Temple's bound for H₇⁶⁺ as a piece of the face-centred cubic lattice

Nuclei 1–7, each of charge 1, are fixed at (0,0,0), (0,1,1), (0,2,2), (1,0,1), (1,1,2), (1,2,1) and (2,1,1), in units of 3/√2. An electron in ℝ³, at distances r₁, …, r₇ from them, has H = −½Δ − 1/r₁ − … − 1/r₇ in atomic units. We enclose its ground energy E from a trial function's mean ⟨H⟩ and variance σ².

Bounds are rounded outwards (lower ones down, upper ones up), and gaps come from the printed numbers. Each basis's ⟨H⟩ and Eckart's numerator are rounded up, and ρ and Eckart's denominator down.

The point group is C₁, and no two sites are equivalent. The distances, which the sums use unrounded, are
site | to 1 | to 2 | to 3 | to 4 | to 5 | to 6 | to 7 | others' charge/distance, summed | ⟨H⟩ in its 1s orbital
1 | 0 | 3 | 6 | 3 | 5.20 | 5.20 | 5.20 | 1.41 | −1.90
2 | 3 | 0 | 3 | 3 | 3 | 3 | 4.24 | 1.90 | −2.39
3 | 6 | 3 | 0 | 5.20 | 3 | 3 | 5.20 | 1.55 | −2.04
4 | 3 | 3 | 5.20 | 0 | 3 | 4.24 | 3 | 1.76 | −2.25
5 | 5.20 | 3 | 3 | 3 | 0 | 3 | 3 | 1.86 | −2.34
6 | 5.20 | 3 | 3 | 4.24 | 3 | 0 | 3 | 1.76 | −2.25
7 | 5.20 | 4.24 | 5.20 | 3 | 3 | 3 | 0 | 1.62 | −2.11

If ρ is at most the next level, then ⟨(H−E)(H−ρ)⟩ ≥ 0, so E ≥ ⟨H⟩ − σ²/(ρ − ⟨H⟩) once ⟨H⟩ < ρ. Birman–Schwinger with N Sturmian shells on each of the 7 sites and a bounded tail certifies these floors under the first three levels:
N | lowest | second | third | time
2 | −4.52 | −4.51 | −4.51 | 30 ms
4 | −2.79 | −2.59 | −2.58 | 70 ms
6 | −2.65 | −2.34 | −2.32 | 0.4 s
8 | −2.629 | −2.300 | −2.285 | 2.7 s
So take ρ = −2.3.

As a first trial function u, add up
−e^(−0.1r₁²) + e^(−0.8r₁²);
2e^(−0.1r₂²) + 10e^(−0.8r₂²);
−e^(−0.1r₃²) + 3e^(−0.8r₃²);
e^(−0.1r₄²) + 5e^(−0.8r₄²);
e^(−0.1r₅²) + 9e^(−0.8r₅²);
e^(−0.1r₆²) + 5e^(−0.8r₆²);
3e^(−0.8r₇²).
With T = −½Δ and V = T − H, normalized u has ⟨T⟩ = 0.430, ⟨V⟩ = 2.889, ‖Tu‖² = 0.728, 2⟨Tu,Vu⟩ = 3.371 and ⟨V²⟩ = 9.219. So ⟨H⟩ is in [−2.459, −2.458] and σ² = ‖Hu‖² − ⟨H⟩² ≈ 0.728 − 3.371 + 9.219 − 6.046, from unrounded integrals, is at most 0.530, which gives E ≥ −2.459 − 0.530/0.158 ≥ −5.82.

Now give each site Gaussians with exponents 0.02×2.5ʲ, j = 0–31 for s, 1–10 for p, 1–6 for d and 2–4 for f; the interval integrals take 24 s. Temple uses the Ritz vector, and Lehmann's bound is Temple's maximized over the basis, which grows in j or in angular momentum, whichever gives the smaller σ². The split is the percentage of σ² within 0.12 of a site, from 0.12 to 1.2, and beyond 1.2 (uncertified).
basis | size | ⟨H⟩ | σ² ≤ | split | Temple | Lehmann | its gap/(−E)
s, j≤3 | 28 | −2.509 | 0.351 | 28/48/24 | −4.19 | −4.10 | 61%
sp, j≤3 | 91 | −2.572 | 0.245 | 35/54/11 | −3.48 | −3.40 | 32%
sp, j≤6 | 175 | −2.613 | 0.173 | 82/14/4 | −3.17 | −3.07 | 17%
sp, j≤10 | 287 | −2.614 | 0.0418 | 80/5/15 | −2.75 | −2.74 | 4.8%
sp, j≤15 | 322 | −2.6148 | 0.0115 | 31/15/54 | −2.652 | −2.648 | 1.3%
spd, j≤15 | 532 | −2.6181 | 0.00387 | 90/2/8 | −2.631 | −2.630 | 0.45%
spd, j≤20 | 567 | −2.61814 | 0.000750 | 48/10/42 | −2.6205 | −2.6203 | 0.082%
spdf, j≤20 | 714 | −2.61823 | 0.000377 | 94/2/4 | −2.6195 | −2.6194 | 0.045%
spdf, j≤25 | 749 | −2.618236 | 6.17×10⁻⁵ | 63/15/22 | −2.61843 | −2.61841 | 0.0066%
spdf, j≤31 | 791 | −2.6182367 | 2.81×10⁻⁵ | 19/32/49 | −2.618325 | −2.618300 | 0.0024%
In the last row Temple's bound is 2.81×10⁻⁵/0.318 ≈ 8.8×10⁻⁵ under ⟨H⟩, and beats the Sturmian floor −2.629.

Raising the top exponent from 1.8×10⁶ to 1.8×10⁸ divides σ² by 6.1 and lifts Temple's bound by 0.0011, while the unrounded ⟨H⟩ moves by less than 10⁻⁹. A missing cusp costs variance in proportion to (charge × ψ)² at the site. The best ψ has |ψ| = 0.037 at {1}, |ψ| = 0.30 at {2}, |ψ| = 0.092 at {3}, |ψ| = 0.17 at {4}, |ψ| = 0.29 at {5}, |ψ| = 0.20 at {6} and |ψ| = 0.11 at {7}, which, counting every site, predicts shares of <1%, 34%, 3%, 11%, 32%, 15% and 5% (rounded to total 100%); within 0.12 of the sites, the row spdf, j≤20 has 1%, 35%, 3%, 11%, 31%, 14% and 5% (rounded to total 100%).

Leaving out some of the 791 functions moves the two unrounded bounds as follows:
left out | ⟨H⟩ rises by | Lehmann falls by
j>10 | 6.5×10⁻⁶ | 0.096
exponents up to 0.05 | 2.9×10⁻⁷ | 3.6×10⁻⁶
p | 0.0015 | 0.022
d | 0.0015 | 0.011
f | 9.2×10⁻⁵ | 0.00091
those on {1} | 0.00026 | 0.00088
those on {2} | 0.013 | 0.015
those on {3} | 0.0013 | 0.0039
those on {4} | 0.0047 | 0.0048
those on {5} | 0.012 | 0.020
those on {6} | 0.0055 | 0.0078
those on {7} | 0.0019 | 0.0045

The second level's floor from N = 2, −4.51, is under E itself and can't serve as ρ. With ρ = −2.59 from N = 4, Temple's last gap would be 0.0010 in place of 8.8×10⁻⁵. Lehmann's method can't use the third floor, −2.29, as the second Ritz value, −2.281, isn't clearly under it. By Eckart's inequality, at most (⟨H⟩ − E)/(ρ − E) ≤ 6.4×10⁻⁵/0.318 ≤ 0.00021 of the last Ritz vector's squared norm lies outside the true state. Altogether −2.6183 ≤ E ≤ −2.6182367.